Anticommuting sets for a multi-spin Ising model in a transverse field on an open chain of four sites

Each site has a spin ½ with Pauli matrices X, Y, Z, and a string is a product of these. Enclose the lowest eigenvalue E₀ of
  (a) H = 2Z₁Z₂Z₃ + Z₂Z₃Z₄ − 2X₁ − 5X₂ − 3X₃ − 3X₄
  (b) H = −Z₁Z₂Z₃ − Z₂Z₃Z₄ − 2X₁ − 2X₂ − 2X₃ − 2X₄
  (c) H = 4Z₁Z₂Z₃ + 3Z₂Z₃Z₄ − 4X₁ − 3X₂ − 4X₃ − 3X₄

Bounds are rounded outwards (lower ones down, upper ones up). Percentages come from the rounded numbers as printed.

(a) Giving each term its own lowest eigenvalue, E₀ ≥ −16. These terms anticommute:
  Z₁Z₂Z₃ with X₁, X₂, X₃
  Z₂Z₃Z₄ with X₂, X₃, X₄
A sum Σ aP of mutually anticommuting strings squares to Σ a², so it is at least −√(Σ a²). Splitting the terms into such groups,
  −5X₂ + 2Z₁Z₂Z₃ ≥ −√(25 + 4) = −√29
  −3X₄ + Z₂Z₃Z₄ ≥ −√(9 + 1) = −√10
  −2X₁ − 3X₃ ≥ −5 (term by term)
and E₀ ≥ −5 − √10 − √29 ≥ −13.5475.

Putting a = ⟨P⟩ gives Σ⟨P⟩² ≤ 1 on any such set. These inequalities can be added with weights, even where the sets overlap. The weighted sets
  2 × {Z₁Z₂Z₃, X₁}
  5 × {Z₁Z₂Z₃, X₂}
  2 × {Z₁Z₂Z₃, X₃}
  1 × {Z₂Z₃Z₄, X₃}
  3 × {Z₂Z₃Z₄, X₄}
add up to 9⟨Z₁Z₂Z₃⟩² + 4⟨Z₂Z₃Z₄⟩² + 2⟨X₁⟩² + 5⟨X₂⟩² + 3⟨X₃⟩² + 3⟨X₄⟩² ≤ 13. By Cauchy–Schwarz, with each squared coupling divided by its coefficient in that sum,
  ⟨H⟩² ≤ 13·(4/9 + 1/4 + 4/2 + 25/5 + 9/3 + 9/3) = 6409/36,
so E₀ ≥ −13.3428.

For an upper bound, take these blocks side by side (unnormalized, with Z = 1 on ↑):
  4|↑↑↑⟩ + 5|↑↑↓⟩ + 5|↑↓↑⟩ + 4|↑↓↓⟩ + 5|↓↑↑⟩ + 4|↓↑↓⟩ + 4|↓↓↑⟩ + 5|↓↓↓⟩ on sites 1, 2 and 3, with ⟨X₁⟩ = ⟨X₂⟩ = ⟨X₃⟩ = 40/41, ⟨Z₂Z₃⟩ = 0, ⟨Z₁Z₂Z₃⟩ = −9/41
  |↑⟩ + |↓⟩ on site 4, with ⟨X₄⟩ = 1, ⟨Z₄⟩ = 0
A term's mean is the product of its parts' means in the blocks. This gives ⟨H⟩ = 2·(−9/41) − 2·(40/41) − 5·(40/41) − 3·(40/41) − 3 = −541/41 ≤ −13.1951.

Hence −13.3428 ≤ E₀ ≤ −13.1951, a gap of 1.1% of the trial energy's depth below the spectrum's mean (at 0). Numerically (uncertified) E₀ ≈ −13.2461, so the lower bound has 65% of the slack. In the numerical ground state the sets have Σ⟨P⟩² ≈ 1.00, 0.99, 0.99, 0.96, 1.00. Equality in the bound would need, among other things, ⟨Z₂Z₃Z₄⟩ ≈ −0.24 and ⟨Z₁Z₂Z₃⟩ ≈ −0.22, where that state has −0.10 and −0.20.

(b) Term by term, E₀ ≥ −10. Grouping the terms,
  −2X₃ − Z₁Z₂Z₃ ≥ −√(4 + 1) = −√5
  −2X₄ − Z₂Z₃Z₄ ≥ −√(4 + 1) = −√5
  −2X₁ − 2X₂ ≥ −4 (term by term)
and E₀ ≥ −4 − 2√5 ≥ −8.4722.

The weighted sets
  1 × {Z₁Z₂Z₃, X₁}
  1 × {Z₁Z₂Z₃, X₂}
  1 × {Z₂Z₃Z₄, X₃}
  1 × {Z₂Z₃Z₄, X₄}
add up to 2⟨Z₁Z₂Z₃⟩² + 2⟨Z₂Z₃Z₄⟩² + ⟨X₁⟩² + ⟨X₂⟩² + ⟨X₃⟩² + ⟨X₄⟩² ≤ 4. By Cauchy–Schwarz,
  ⟨H⟩² ≤ 4·(1/2 + 1/2 + 4 + 4 + 4 + 4) = 68,
so E₀ ≥ −2√17 ≥ −8.2463.

For an upper bound, start from the state with X₁ = X₂ = X₃ = X₄ = 1. With c = cos θ and s = sin θ, U = exp(iθG/2) has U†PU = cP + i·sPG if P anticommutes with G. Apply U in turn for
  G = Z₂Z₃Y₄, c₁ = 40/41, s₁ = 9/41
  G = Y₁Z₂Z₃, c₂ = 40/41, s₂ = 9/41
Only products of the fixed strings have nonzero means in the starting state, so ⟨Z₁Z₂Z₃⟩ = s₂ = 9/41, ⟨Z₂Z₃Z₄⟩ = s₁ = 9/41, ⟨X₁⟩ = c₂ = 40/41, ⟨X₂⟩ = ⟨X₃⟩ = c₁c₂ = 1600/1681, ⟨X₄⟩ = c₁ = 40/41. This gives ⟨H⟩ = −9/41 − 9/41 − 2·(40/41) − 2·(1600/1681) − 2·(1600/1681) − 2·(40/41) ≤ −8.1487.

Hence −8.2463 ≤ E₀ ≤ −8.1487, a gap of 1.2% of the trial energy's depth below the spectrum's mean (at 0). Numerically E₀ ≈ −8.1677, so the lower bound has 81% of the slack. In the ground state the sets have Σ⟨P⟩² ≈ 1.00, 0.97, 0.97, 1.00. Equality in the bound would need, among other things, ⟨Z₁Z₂Z₃⟩ ≈ 0.24 and ⟨Z₂Z₃Z₄⟩ ≈ 0.24, where that state has 0.17 and 0.17.

(c) Term by term, E₀ ≥ −21. Grouping the terms,
  −4X₁ + 4Z₁Z₂Z₃ ≥ −√(16 + 16) = −4√2
  −4X₃ + 3Z₂Z₃Z₄ ≥ −√(16 + 9) = −5
  −3X₂ − 3X₄ ≥ −6 (term by term)
and E₀ ≥ −11 − 4√2 ≥ −16.6569.

The weighted sets
  4 × {Z₁Z₂Z₃, X₁}
  3 × {Z₁Z₂Z₃, X₂}
  1 × {Z₁Z₂Z₃, X₃}
  3 × {Z₂Z₃Z₄, X₃}
  3 × {Z₂Z₃Z₄, X₄}
add up to 8⟨Z₁Z₂Z₃⟩² + 6⟨Z₂Z₃Z₄⟩² + 4⟨X₁⟩² + 3⟨X₂⟩² + 4⟨X₃⟩² + 3⟨X₄⟩² ≤ 14. By Cauchy–Schwarz,
  ⟨H⟩² ≤ 14·(16/8 + 9/6 + 16/4 + 9/3 + 16/4 + 9/3) = 245,
so E₀ ≥ −7√5 ≥ −15.6525.

For an upper bound, start from the state with X₁ = X₂ = X₃ = X₄ = 1. Apply U in turn for
  G = Z₁Y₂Z₃, c₁ = 12/13, s₁ = −5/13
  G = Z₂Z₃Y₄, c₂ = 24/25, s₂ = −7/25
Then ⟨Z₁Z₂Z₃⟩ = s₁ = −5/13, ⟨Z₂Z₃Z₄⟩ = s₂ = −7/25, ⟨X₁⟩ = c₁ = 12/13, ⟨X₂⟩ = ⟨X₃⟩ = c₁c₂ = 288/325, ⟨X₄⟩ = c₂ = 24/25. This gives ⟨H⟩ = 4·(−5/13) + 3·(−7/25) − 4·(12/13) − 3·(288/325) − 4·(288/325) − 3·(24/25) = −197/13 ≤ −15.1538.

Hence −15.6525 ≤ E₀ ≤ −15.1538, a gap of 3.3% of the trial energy's depth below the spectrum's mean (at 0). Numerically E₀ ≈ −15.1978, so the lower bound has 91% of the slack. In the ground state the sets have Σ⟨P⟩² ≈ 0.99, 0.93, 0.93, 0.90, 0.99. Equality in the bound would need, among other things, ⟨Z₂Z₃Z₄⟩ ≈ −0.45 and ⟨Z₁Z₂Z₃⟩ ≈ −0.45, where that state has −0.32 and −0.37.